Delsarte–Yudin and Cohn–Woo three-point bounds for 8 axes on ℝP⁵ with the Yukawa repulsion exp(−4r)/r

N = 8 undirected axes in ℝ⁶ act as classical particles. Two at an angle θ have the distance r = sin θ. The energy E sums exp(−4r)/r over all 28 pairs, and E₀ is its minimum.

Bounds are rounded outwards (lower ones down, upper ones up). The percentages that pairs and triples leave or close come from the printed bounds.

Write exp(−4r)/r as f(t), with t = cos²θ. The zonal polynomials of ℝP⁵ are P₁ = (6t − 1)/5, P₂ = (80t² − 48t + 3)/35, P₃ = (112t³ − 120t² + 30t − 1)/21, P₄ = (2304t⁴ − 3584t³ + 1680t² − 240t + 5)/165, … By the addition theorem, each structure factor S_k = 1 + (1/4) Σ_pairs P_k(t) is a sum of squares. For h = Σ c_k P_k,
E = 32 c₀ − 4 h(1) + Σ_pairs (f − h) + 4 Σ_(k≥1) c_k S_k,
so E₀ ≥ 32 c₀ − 4 h(1) if h ≤ f and c₁, c₂, … ≥ 0.

Where should h touch f? The uniform moments are ⟨t^j⟩ = 1/6, 1/16, … If S₁ to S_m vanished, a particle's 7 partners would have Σ t^j = 8⟨t^j⟩ − 1 = 1/3, −1/2, … up to j = m. Rule m, the Gauss or Radau quadrature for these sums, puts w partners at each root t of a polynomial. As f's derivatives are nonnegative, its Hermite interpolant there is an h ≤ f. Each has c_k ≥ 0, and proves E₀ ≥ 4 Σ w f. The last column is the rule's own 1 + Σ w P_(m+1)(t), which no real configuration can make negative. All entries are calculated from the unrounded t and w.
m | polynomial | t (w) | f(t) | lower bound | S_(m+1)
1 | 21t − 1 | 1/21 (7) | 0.02067 | 0.57868 | 1.2
At m = 2, the rule has a root outside (0, 1). Rule 1 has S₃ = 1.1, S₄ = 0.87, S₅ = 1.1, S₆ = 0.89, S₇ = 1.1, and nothing negative up to k = 12, so by duality those degrees add nothing.

The tangent at t = 0.05 is, to 6 decimals,
h = 0.020794 + 0.053614(t − 0.05)
= 0.018114 + 0.053614t
= 0.027049 + 0.044678 P₁.
Here f − h = (t − 0.05)² f⁽²⁾(ξ)/2 ≥ 0, h(1) = 0.071727 and E₀ ≥ 0.5786.

Rule 1 needs equiangular axes with Σ_z (x·z)(z·y) = (4/3) x·y. Among the 6 triangles on a pair, positive minus negative products of cosines would number (−2/3)/√t = −3.0551, so 1.4725 would be positive, which isn't an integer. About one particle, each of its partners would see others at azimuthal cosines 0.179 (×1.472), −0.279 (×4.528), so (from the unrounded values) their structure factors on S⁴ would start 0, 0, 1.59, 1.13, 0.68, 1.17.

For three distinct particles x, y, z let u = x·y, v = x·z, p = y·z − uv and q = (1 − u²)(1 − v²). The zonal polynomials of the azimuths about x become Q₀ = 1, Q₁ = p, Q₂ = (5p² − q)/4, Q₃ = (7p³ − 3pq)/4, Q₄ = (21p⁴ − 14p²q + q²)/8, Q₅ = (33p⁵ − 30p³q + 5pq²)/8, … Averaged over triples, for i, j of the parity of k, M_k[i, j] = 6⟨u^i v^j Q_k⟩ + ⟨u^(i+j) (1 − u²)^k⟩ is positive semidefinite, by the same addition theorem, and the Gram determinant requires q ≥ p². A semidefinite program adds this up to total degree D, and interval arithmetic verifies its bound (D = 20 lost precision and is left out).
D | moments | nearest shells t (w) with w > 0.06, uncertified | lower bound | seconds
8 | 14 | 0.05 (7) | no gain | 0.3
12 | 33 | 0.05 (7) | no gain | 0.9
16 | 63 | 0.05 (7) | no gain | 1.8

The best of 1000 numerical descents has, numerically, 3 kinds of site (4 + 2 + 2). Its pairs lie at t = 0.007 (×4), 0.009 (×1), 0.028 (×8), 0.049 (×4), 0.069 (×4), 0.081 (×4), 0.094 (×2), 0.097 (×1), where f = 0.01866, 0.01872, 0.01965, 0.02074, 0.02184, 0.02253, 0.02333, 0.02354 (at the unrounded t). Its verified energy gives 0.57868 ≤ E₀ ≤ 0.58120. Random positions average 1.1481, so the correlation energy (the amount that the upper bound saves) is 0.5669. Pairs alone leave 0.44% of the correlation energy. Triples close 0% of that at D = 8, 0% at D = 12 and 0% at D = 16, leaving 0.44%.